A massless particle in the log-cosh potential: local-energy bounds for a nonlocal operator

In the continuum in three dimensions (ħ = c = 1), H = |p| + V(r), where |p| = √(−∇²) and V = 3 ln(cosh(r)). Bound the lowest level E for ℓ = 0, ℓ = 1 and ℓ = 3. Gaps are relative to the kinetic energy.

Bounds are rounded outwards (lower ones down, upper ones up). Gaps come from the printed numbers.

Dividing out r^ℓ turns each sector into the radial problem in D = 3 + 2ℓ dimensions. The kernel of |p| is negative off the diagonal, so Barta's inequality survives: E ≥ inf L, with L = V + (|p|ψ)/ψ, for any positive ψ. Take ψ = z^h Q(z), with z = a²/(a² + r²), h = (D + 1)/2 and a polynomial Q. Since z^h is the Poisson kernel, |p| acts on it by a derivative in a, and further derivatives give |p|z^(h+j) = z^h Tⱼ(z)/a, with T₀ = 2hz − 1 and Tⱼ₊₁ = Tⱼ + [Tⱼ/2 − (1 − z)(hTⱼ + zTⱼ′)]/(h + j). For each number of terms, a is chosen anew and linear programs choose Q, which is rounded to integers, and interval arithmetic proves each infimum. The tables show L at a few radii, the Ritz upper bound from the same functions, and the gap between the two bounds.

For ℓ = 0, D = 3, and the recursion starts with T₀ = −1 + 4z, T₁ = −1/4 − 2z + 6z², T₂ = −1/8 − z/2 − 3z² + 8z³ and T₃ = −5/64 − z/4 − 3z²/4 − 4z³ + 10z⁴.
- a = 1.2 and Q = 1 give L = V + (−5 + 20z)/6 ≥ 2.33, tightest at r ≈ 0.70. This ψ has ⟨|p|⟩ = 5/4 and ⟨V⟩ ≈ 1.5188.
- a = 1.5 and Q = 1 + 1392z give L = V + (−698 − 5560z + 16704z²)/(3Q) ≥ 2.42, tightest at r ≈ 0.67.
- a = 2 and Q = 8 − 29z + 33z² give L = V + (−39 + 588z − 2184z² + 2112z³)/(16Q) ≥ 2.484, tightest at r ≈ 0 and 1.4.
- a = 2 and Q = 6 − 10z − 39z² + 179z³ give L = V + (−807 + 1200z − 4944z² − 65792z³ + 114560z⁴)/(128Q) ≥ 2.5341, tightest at r ≈ 0.73.
- a = 2 and Q = 1 + 565z − 2115z² + 4587z³ + 3972z⁴ − 1743z⁵ give L ≥ 2.53718, tightest at r ≈ 0 and 0.92.
terms | L(0.15) | L(0.4) | L(0.8) | L(2) | L(4) | lower | upper | gap | lower bound's time
1 | 2.48 | 2.40 | 2.35 | 4.02 | 9.36 | 2.33 | 2.769 | 27% | 20 ms
2 | 2.49 | 2.46 | 2.44 | 3.62 | 7.74 | 2.42 | 2.547 | 7.9% | 0.2 s
3 | 2.486 | 2.497 | 2.516 | 3.011 | 10.066 | 2.484 | 2.5475 | 3.9% | 0.2 s
4 | 2.5395 | 2.5368 | 2.5343 | 2.5375 | 7.686 | 2.5341 | 2.53785 | 0.23% | 0.3 s
6 | 2.53730 | 2.53762 | 2.53728 | 2.53761 | 4.725 | 2.53718 | 2.537838 | 0.041% | 0.4 s
With up to eight terms Ritz reaches 2.537838, which leaves a gap of 0.041% of the kinetic energy, itself about 1.61.

For ℓ = 1, D = 5, and the recursion starts with T₀ = −1 + 6z, T₁ = −1/6 − 2z + 8z², T₂ = −1/16 − 3z/8 − 3z² + 10z³ and T₃ = −1/32 − 3z/20 − 3z²/5 − 4z³ + 12z⁴.
- a = 1.2 and Q = 1 give L = V + (−5 + 30z)/6 ≥ 3.41, tightest at r ≈ 1.0. This ψ has ⟨|p|⟩ = 25/12 and ⟨V⟩ ≈ 1.6182.
- a = 1.5 and Q = 1 + 3230z give L = V + (−3236 − 38724z + 155040z²)/(9Q) ≥ 3.49, tightest at r ≈ 1.0.
- a = 2 and Q = 11 − 48z + 65z² give L = V + (−113 + 2202z − 9264z² + 10400z³)/(32Q) ≥ 3.596, tightest at r ≈ 0.60 and 1.6.
- a = 2 and Q = 7 − 34z + 46z² + 20z³ give L = V + (−58 + 1077z − 5064z² + 4560z³ + 2880z⁴)/(24Q) ≥ 3.6041, tightest at r ≈ 0.89.
- a = 1.5 and Q = 873 − 9413z + 40804z² − 54180z³ + 31951z⁴ − 7302z⁵ give L ≥ 3.61111, tightest at r ≈ 0.68, 1.2 and 2.1.
terms | L(0.2) | L(0.6) | L(1.2) | L(2.5) | L(6) | lower | upper | gap | lower bound's time
1 | 4.09 | 3.68 | 3.45 | 5.54 | 15.28 | 3.41 | 3.702 | 13% | 7 ms
2 | 3.85 | 3.65 | 3.52 | 5.10 | 13.03 | 3.49 | 3.619 | 5.7% | 0.1 s
3 | 3.599 | 3.597 | 3.601 | 4.771 | 16.03 | 3.596 | 3.6169 | 0.92% | 0.3 s
4 | 3.6245 | 3.6098 | 3.6103 | 3.902 | 15.96 | 3.6041 | 3.61227 | 0.36% | 0.4 s
6 | 3.61177 | 3.61124 | 3.61115 | 3.6608 | 15.51 | 3.61111 | 3.612120 | 0.044% | 0.6 s
With up to eight terms Ritz reaches 3.612096, which leaves a gap of 0.043% of the kinetic energy, itself about 2.27.

For ℓ = 3, D = 9, and the recursion starts with T₀ = −1 + 10z, T₁ = −1/10 − 2z + 12z², T₂ = −1/40 − z/4 − 3z² + 14z³ and T₃ = −1/112 − z/14 − 3z²/7 − 4z³ + 16z⁴.
- a = 1.5 and Q = 1 give L = V + (−2 + 20z)/3 ≥ 5.17, tightest at r ≈ 1.3. This ψ has ⟨|p|⟩ = 3 and ⟨V⟩ ≈ 2.4144.
- a = 2 and Q = 1 − 8z + 19z² give L = V + (−27 + 850z − 6120z² + 10640z³)/(80Q) ≥ 5.291, tightest at r ≈ 1.4.
- a = 2 and Q = 27 − 170z + 342z² − 129z³ give L = V + (−9743 + 298880z − 1686000z² + 2970240z³ − 1155840z⁴)/(1120Q) ≥ 5.3252, tightest at r ≈ 1.2 and 2.1.
- a = 2 and Q = 1 + 5248z − 40910z² + 115567z³ − 99358z⁴ + 29076z⁵ give L ≥ 5.32925, tightest at r ≈ 0.84 and 1.4.
- With two terms the search removed under 15% of the error, so no bound is listed.
terms | L(0.25) | L(0.8) | L(1.5) | L(3) | L(8) | lower | upper | gap | lower bound's time
1 | 5.91 | 5.40 | 5.23 | 7.59 | 21.48 | 5.17 | 5.415 | 7.4% | 10 ms
3 | 5.543 | 5.393 | 5.295 | 5.634 | 22.00 | 5.291 | 5.3307 | 1.2% | 0.3 s
4 | 5.3281 | 5.3307 | 5.3276 | 6.595 | 22.05 | 5.3252 | 5.33042 | 0.16% | 0.4 s
6 | 5.33835 | 5.32928 | 5.32933 | 5.729 | 21.33 | 5.32925 | 5.329917 | 0.020% | 0.6 s
With up to eight terms Ritz reaches 5.329913, which leaves a gap of 0.020% of the kinetic energy, itself about 3.29.

The step from ℓ = 0 to ℓ = 1 is between 1.0732 and 1.0750.